Relaxation rate of a birth–death process with pairwise autocatalysis

A count n = 0, 1, 2, … rises by one at rate b(n) = 12 + 0.1n(n − 1) (inflow + pairwise autocatalysis) and falls by one at rate d(n) = 0.2n(n + 4) + 3 min(n, 4) (recombination with an excess partner + service). Bound the generator's gap Δ, with no cut-off on n.

Bounds are rounded outwards (lower ones down, upper ones up), and the constant B in Hardy's inequality is rounded up. Percentages come from the printed bounds.

For any observable f, the differences f(n+1) − f(n) decay under a tridiagonal matrix whose row n is −d(n), a(n) = b(n) + d(n+1), −b(n+1). Constants drop out, so its lowest level is Δ. A positive trial vector with successive ratios v(n) gives Chen's Barta-type bound Δ ≥ inf κ(n), κ = a(n) − d(n)/v(n−1) − b(n+1)v(n).
With v = 1, κ = 0.2n + 1 for n ≥ 4, and runs 4, 4.2, 4.4, 4.6, 1.8, 2, 2.2, …. Its least value is at n = 4, so Δ ≥ 9/5.
With v = 8/7, κ = (3n² + 80n + 220)/280 for n ≥ 4, and runs 16/7, 207/70, 3.65, 4.36, 2.1, 139/56, 101/35, …. Its least value is at n = 4, so Δ ≥ 21/10.

From π(n+1)/π(n) = b(n)/d(n+1), the equilibrium π runs 0.053, 0.160, 0.229, 0.211, 0.145, 0.091, 0.053, 0.029, 0.015, 0.0075, 0.0036, …, with median 3. Hardy's inequality gives Δ ≥ 1/(4B), where B is the largest product of a tail's probability and the resistance Σ1/(πb) between it and the median. From the unrounded π, the largest on each side are 0.213 × 0.879 for n ≤ 1 and 0.111 × 1.68 for n ≥ 6. So Δ ≥ 1/(4 × 0.188) ≥ 1.32.

To force κ ≥ x, take p(n) = b(n+1)v(n) from the pivots p(n) = a(n) − x − b(n)d(n)/p(n−1):
n | b | d | a | p at x = 3.26, rounded down | at 3.27, up
0 | 12 | 0 | 16 | 12.74 | 12.73
1 | 12 | 4 | 20.4 | 13.372 | 13.36
2 | 12.2 | 8.4 | 25.4 | 14.476 | 14.46
3 | 12.6 | 13.2 | 31 | 16.25 | 16.228
4 | 13.2 | 18.4 | 34.2 | 15.993 | 15.964
5 | 14 | 21 | 38 | 16.356 | 16.314
6 | 15 | 24 | 42.4 | 17.129 | 17.064
7 | 16.2 | 27.4 | 47.4 | 18.226 | 18.118
8 | 17.6 | 31.2 | 53 | 19.611 | 19.423
9 | 19.2 | 35.4 | 59.2 | 21.281 | 20.937
10 | 21 | 40 | 66 | 23.268 | 22.61
11 | 23 | 45 | 73.4 | 25.658 | 24.354
12 | 25.2 | 50.4 | 81.4 | – | 25.98
13 | 27.6 | 56.2 | 90 | – | 27.026
14 | 30.2 | 62.4 | 99.2 | – | 26.202
15 | 33 | 69 | 109 | – | 18.829
16 | 36 | 76 | 119.4 | – | −29.177
As p(11) ≥ b(12), continue with v = 1. Then κ(12 + j) − 3.26 ≥ 0.2j + 0.14 ≥ 0, so Δ ≥ 3.26. The pivot −29.177 shows that a finite block has a level at or below 3.27, so Δ ≤ 3.27.

The same two tests, with x optimized:
pivots kept | tail v | Δ ≥ | Δ ≤ | width over the best upper bound | seconds
3 | 8/7 | 2.09 | 8.25 | 189% | 0.03
7 | 10/9 | 3.13 | 4.26 | 35% | 0.02
10 | 51/50 | 3.2568 | 3.50 | 7.4% | 0.02
14 | 1 | 3.2648 | 3.288 | 0.71% | 0.03
17 | 1 | 3.26565 | 3.2687 | 0.093% | 0.03
21 | 1 | 3.26580 | 3.26598 | 0.0055% | 0.03
24 | 1 | 3.26581 | 3.26584 | <0.001% | 0.03

So 3.26581 ≤ Δ ≤ 3.26584, a width of under 0.001% of the upper bound. Hardy reaches 40% of that bound, and v = 8/7 reaches 64%. The test function n has ⟨b⟩/Var n ≈ 13.0/3.86, about 1.03 times that bound (uncertified).